Building the Kantorovich potential of three electrons on 8 sites of a simple cubic lattice

A finite lattice model has three electrons, at most one per site. The sites are A (1,0,0), B (1,0,1), C (0,1,1), D (1,1,1), E (0,2,1), F (1,2,1), G (1,1,2), H (1,2,2). The softened Coulomb pair energy 500/√(r² + 4) is rounded to w = 224, 204, 189, 177, 167, 158, 144 at squared distances r² = 1, 2, 3, 4, 5, 6, 8. The mean occupations are ρ = A 0.6, B 0.2, C 0.55, D 0.35, E 0.3, F 0.6, G 0.25, H 0.15. A plan is a mixture of configurations (lists of occupied sites) with these means, and V is the least mean repulsion of any plan. No quantum state with these occupations has less.

The pair energies are
    B   C   D   E   F   G   H
A 224 189 204 158 167 167 144
B     204 224 167 177 204 167
C         224 224 204 204 189
D             204 224 224 204
E                 224 189 204
F                     204 224
G                         224

Given any potential u on the sites, call a configuration's repulsion minus its sum of u its net energy. If c is the lowest of the 56 net energies, averaging gives V ≥ c + Σ u_i ρ_i. Start from the Hartree potential Σ_{j≠i} w_ij ρ_j, rounded: u = A 431, B 557, C 502, D 573, E 535, F 478, G 544, H 547. The lowest is BEH, with c = 538 − 557 − 535 − 547 = −1101, so V ≥ −1101 + 1512 = 411.

If every lowest configuration has at most k electrons in a set S, but ρ(S) > k, raising u on S by δ gains δ(ρ(S) − k), until a fuller configuration ties. Each step scans many sets for an S with a large gain. It lists the configurations that are lowest, then one that ties with them soonest and its present net energy. A site written twice counts double, and is raised by 2δ.
1. S = AF has ρ = 1.2 but gets none from BEH. BFH has 1 there, at 568 − 557 − 478 − 547 = −1014, so δ = 87. Now u = (518, 557, 502, 573, 535, 565, 544, 547), c = −1101, V ≥ 515.4.
2. S = C has ρ = 0.55 but gets none from BEH, BFH. BCH has 1 there, at 560 − 557 − 502 − 547 = −1046, so δ = 55. Now u = (518, 557, 557, 573, 535, 565, 544, 547), c = −1101, V ≥ 545.65.
3. S = CDEFGH has ρ = 2.2 but gets 2 from BCH, BEH, BFH. CDH has 3 there, at 617 − 557 − 573 − 547 = −1060, so δ = 41. Now u = (518, 557, 598, 614, 576, 606, 585, 588), c = −1183, V ≥ 553.85.
4. S = ACDEF has ρ = 2.4 but gets at most 2 from BCH, BEH, BFH, CDH. CDF has 3 there, at 652 − 598 − 614 − 606 = −1166, so δ = 17. Now u = (535, 557, 615, 631, 593, 623, 585, 588), c = −1217, V ≥ 560.65.
5. S = ABDEG has ρ = 1.7 but gets 1 from CDF, CDH. AEH has 2 there, at 506 − 535 − 593 − 588 = −1210, so δ = 7. Now u = (542, 564, 615, 638, 600, 623, 592, 588), c = −1224, V ≥ 565.55.
6. S = ABCEFG has ρ = 2.5 but gets at most 2 from AEH, CDF, CDH. ACF has 3 there, at 560 − 542 − 615 − 623 = −1220, so δ = 4. Now u = (546, 568, 619, 638, 604, 627, 596, 588), c = −1232, V ≥ 567.55.
7. S = ABD has ρ = 1.15 but gets 1 from ACF, AEG, AEH, CDF. ADE has 2 there, at 566 − 546 − 638 − 604 = −1222, so δ = 10. Now u = (556, 578, 619, 648, 604, 627, 596, 588), c = −1242, V ≥ 569.05.
8. S = B has ρ = 0.2 but gets none from ACF, ADE, AEG, AEH, CDF. BEF has 1 there, at 568 − 578 − 604 − 627 = −1241, so δ = 1. Now u = (556, 579, 619, 648, 604, 627, 596, 588), c = −1242, V ≥ 569.25.
9. S = BCGH has ρ = 1.15 but gets at most 1 from ACF, ADE, AEG, AEH, BEF, CDF. ACH has 2 there, at 522 − 556 − 619 − 588 = −1241, so δ = 1. Now u = (556, 580, 620, 648, 604, 627, 597, 589), c = −1243, V ≥ 569.4.
10. S = ABD has ρ = 1.15 but gets 1 from ACF, ACH, AEG, AEH, BEF, CDF. ADE has 2 there, at 566 − 556 − 648 − 604 = −1242, so δ = 1. Now u = (557, 581, 620, 649, 604, 627, 597, 589), c = −1244, V ≥ 569.55.
11. S = ABDFGH has ρ = 2.15 but gets 2 from ACF, ACH, ADE, AEG, AEH, BEF, CDF. ADH has 3 there, at 552 − 557 − 649 − 589 = −1243, so δ = 1. Now u = (558, 582, 620, 650, 604, 628, 598, 590), c = −1246, V ≥ 569.7.
12. S = ABBCDG has ρ = 2.15 but gets at most 2 from ACF, ACH, ADE, ADH, AEG, AEH, AFG, BEF, CDF. BCF has 3 there, at 585 − 582 − 620 − 628 = −1245, so δ = 1. Now u = (559, 584, 621, 651, 604, 628, 599, 590), c = −1248, V ≥ 569.85.

The lowest configurations can now be mixed into ρ, and such a plan attains the bound:
probability | configuration | repulsion | sum of u
0.25 | AEG | 158 + 167 + 189 = 514 | 1762
0.2 | ACF | 189 + 167 + 204 = 560 | 1808
0.2 | CDF | 224 + 204 + 224 = 652 | 1900
0.15 | ADH | 204 + 144 + 204 = 552 | 1800
0.15 | BCF | 204 + 177 + 204 = 585 | 1833
0.05 | BEF | 167 + 177 + 224 = 568 | 1816
Hence V = 0.25·514 + 0.2·560 + 0.2·652 + 0.15·552 + 0.15·585 + 0.05·568 = 569.85, which is 186.05 below the mean field, Σ_{i<j} w_ij ρ_i ρ_j ≈ 755.9. Relative to that 186.05, the gap was 85% initially, 8.6% after step 3, 1.2% after step 6, 0.24% after step 9 and 0.081% after step 11.

Other starting points would have given:
trial potential | u, rounded | lowest | V ≥ | gap
zero | 0, 0, 0, 0, 0, 0, 0, 0 | AEH | 506 | 34%
the Fermi–Amaldi potential, 2/3 of Σ_{j≠i} w_ij ρ_j | 287, 372, 334, 382, 357, 319, 363, 365 | BEH | 452 | 63%
the potential of ρ less the one unit of charge nearest the site (its own first) | 346, 378, 401, 427, 378, 388, 381, 356 | AEG | 557.05 | 6.9%